SU(2) electrons at fillings 2/5, 3/5 and 3/2 of bilayer graphene's N = 2 Landau level, with bare Coulomb repulsion

Electrons with two degenerate flavours on the infinite plane are confined to bilayer graphene's N = 2 Landau level, with ν particles per flux quantum. Lengths are in magnetic lengths ℓ, and energies in e²/ℓ. The pair potential is v(r) = 1/r, with transform v̂(k) = 2π/k. The level's form factor is F = 1 − (1/2)x + (1/16)x², with x = k². We bound ε, the least interaction energy per particle less the uniform mean field, over all flavour states, in this projected model.

Bounds are rounded outwards: lower ones and their terms down, and upper ones (the trial states' energies) up. Gaps and percentages come from the printed numbers.

The guiding centres Rⱼ have a structure factor s = ⟨|Σⱼ exp(ik·Rⱼ)|²⟩/N ≥ 0, averaged over angles and without the mean density's peak. Write x = k² and [f] = ∫s f exp(−x/2) dx. A particle has on average aₘ = 2ν − 2(−1)ᵐ + [Lₘ] ≥ 0 partners of relative angular momentum m, with Laguerre's Lₘ(x). Swapping a pair's flavours gives −(−1)ᵐ, so the SU(2) generators' structure factor, also nonnegative, has moments [Lₘ]′ = 3 − (3/2)aₘ for even m and −3 + (1/2)aₘ for odd m. Pairs of holes can't be negative in number either, so aₘ ≥ 12 − 12/ν for odd m and 4 − 4/ν for even m. With U = (1 − (1/2)x + (1/16)x²)²/(2√x), ε = ε₀ + [U]/2, where ε₀ = −½∫U exp(−x/2) dx = −0.37453, rounded down. Since s ≥ 0, any W ≤ U has [W] ≤ [U], and any Y ≥ 0 has [Y] ≥ 0. A certificate is a W whose moment the constraints bound from below. Interval arithmetic proves each inequality for all x > 0.

ν = 2/5.
W = 0.08092L₀ + 0.04152L₁ + 0.028725L₂ − 0.000005L₃ + 0.01185L₄ + 0.00094L₅ = 0.16395 − 0.151055x + 0.10921x²/2 − 0.056795x³/6 + 0.01655x⁴/24 − 0.00094x⁵/120 ≤ U
Y = 0.00002L₀ + 0.00001L₂ − 0.00001L₃ = 0.00002 + 0.00001x − 0.00002x²/2 + 0.00001x³/6 ≥ 0

x | 0.5 | 1 | 2 | 2.7 | 4 | 6.7 | 9.3 | 15
U | 0.4145 | 0.1582 | 0.0221 | 0.0034 | 0 | 0.0401 | 0.5053 | 7.383
W | 0.1009 | 0.0587 | 0.0153 | 0.0034 | −0.0039 | 0.0400 | 0.4815 | 7.199
Y | 0.00002 | 0.00002 | 0.00001 | 7×10⁻⁶ | 7×10⁻⁶ | 0.0001 | 0.0006 | 0.0035

So [W] − [Y]′ = 0.15796 − 0.3279ν + 0.08095a₀ + 0.04152a₁ + 0.02874a₂ + 0.01185a₄ + 0.00094a₅, and ε ≥ −0.3746 + 0.0134 = −0.3612.

ν = 3/5.
W = 0.00191L₂ + 0.00171L₄ + 0.00202L₆ + 0.00068L₇ = 0.00632 − 0.02754x + 0.05675x²/2 − 0.07104x³/6 + 0.05581x⁴/24 − 0.0264x⁵/120 + 0.00678x⁶/720 − 0.00068x⁷/5040 ≤ U

x | 0.5 | 1 | 2 | 3.2 | 5.4 | 7 | 10 | 15
U | 0.4145 | 0.1582 | 0.0221 | 0.0004 | 0.0032 | 0.0598 | 0.8005 | 7.383
W | −0.0017 | −0.0026 | 0.0008 | 0.0004 | 0.0032 | 0.0253 | 0.0500 | 0.8886

So [W] = 0.00992 − 0.01264ν + 0.00191a₂ + 0.00171a₄ + 0.00202a₆ + 0.00068a₇, and ε ≥ −0.37453 + 0.00116 = −0.37337.

ν = 3/2.
W = 0.00135L₁ + 0.00467L₂ + 0.00462L₄ + 0.00226L₆ + 0.00111L₇ = 0.01401 − 0.0505x + 0.0896x²/2 − 0.10253x³/6 + 0.07737x⁴/24 − 0.03687x⁵/120 + 0.01003x⁶/720 − 0.00111x⁷/5040 ≤ U

x | 0.5 | 1 | 2.2 | 3.3 | 5.3 | 6.2 | 10 | 15
U | 0.4145 | 0.1582 | 0.0138 | 0.0003 | 0.0024 | 0.0184 | 0.8005 | 7.383
W | −0.0020 | −0.0058 | −0.0010 | 0.0002 | 0.0024 | 0.0128 | 0.1414 | 2.596

So [W] = 0.00139 + 0.00135(a₁ − 4) + 0.00467(a₂ − 4/3) + 0.00462(a₄ − 4/3) + 0.00226(a₆ − 4/3) + 0.00111(a₇ − 4), and ε ≥ −0.37453 + 0.00069 = −0.37384.

Upper bounds come from Hartree–Fock states with full flavours and one partly filled. Uniform occupation f of a flavour gives its particles fε₀. Two crystals that converged poorly are left out.

State | ν = 2/5 | ν = 3/5 | ν = 3/2
uniform occupation | −0.149 | −0.2247 | −0.3121
stripes | −0.298 (period 4.4) | −0.3240 (period 4.4) | −0.3540 (period 4.3)
triangular Wigner crystal | −0.318 | −0.3369 (of holes) | −0.3573
triangular crystal of 2-particle bubbles | −0.302 | −0.3262 (of holes) | −0.3557
triangular crystal of 3-particle bubbles | −0.274 | −0.3079 (of holes) | −0.3516
triangular crystal of 4-particle bubbles | – | – | −0.3460

Optimized lower bounds follow, first from the pair constraints up to a given m, and last with one group of them left out.

Constraints | ν = 2/5 | ν = 3/5 | ν = 3/2 | Time
s ≥ 0 alone | −0.375 | −0.3746 | −0.3746 | –
m ≤ 1 | −0.375 | −0.3746 | −0.3746 | 0.06 s
m ≤ 3 | −0.371 | −0.3746 | −0.3746 | 0.1 s
m ≤ 5 | −0.362 | −0.3746 | −0.3746 | 0.1 s
m ≤ 7 | −0.362 | −0.3734 | −0.3739 | 0.1 s
m ≤ 11 | −0.362 | −0.3734 | −0.3739 | 0.2 s
m ≤ 15 | −0.361 | −0.3734 | −0.3739 | 0.3 s
m ≤ 19 | −0.361 | −0.3734 | −0.3739 | 0.3 s
m ≤ 19 without aₘ ≥ 0 | −0.375 | −0.3746 | −0.3739 | –
m ≤ 19 without the flavour channel | −0.361 | −0.3734 | −0.3739 | –
m ≤ 19 without hole pairs | – | – | −0.3746 | –

With gaps relative to the best trial energy:
At ν = 2/5, −0.361 ≤ ε ≤ −0.318 (14%); at maximal polarization, the pair constraints of the one partly filled flavour give ε ≥ −0.360.
At ν = 3/5, −0.37337 ≤ ε ≤ −0.3369 (11%); at maximal polarization, the pair constraints of the one partly filled flavour give ε ≥ −0.3649.
At ν = 3/2, −0.37384 ≤ ε ≤ −0.3573 (4.6%); at maximal polarization, the pair constraints of the one partly filled flavour give ε ≥ −0.3738.

The first amplitudes at the relaxations' optima are uncertified, and 0 means under 0.0005.

m | 0 | 1 | 2 | 3 | 4 | 5 | 6 | 7
pseudopotential Vₘ | 0.611 | 0.471 | 0.386 | 0.303 | 0.276 | 0.235 | 0.211 | 0.194
ν = 2/5: aₘ with pair constraints | 0 | 0 | 0 | 2.73 | 0 | 0.16 | 3.74 | 0.24
in the best trial state | 0 | 0.58 | 0 | 2.01 | 0 | 2.12 | 0 | 1.28
ν = 3/5: aₘ with pair constraints | 0.29 | 0.34 | 0 | 4.79 | 0 | 2.42 | 0 | 0
in the best trial state | 0 | 1.72 | 0 | 2.67 | 0 | 2.74 | 0 | 2.19
ν = 3/2: aₘ with pair constraints | 1.36 | 4.00 | 1.33 | 5.58 | 1.33 | 4.50 | 1.33 | 4.00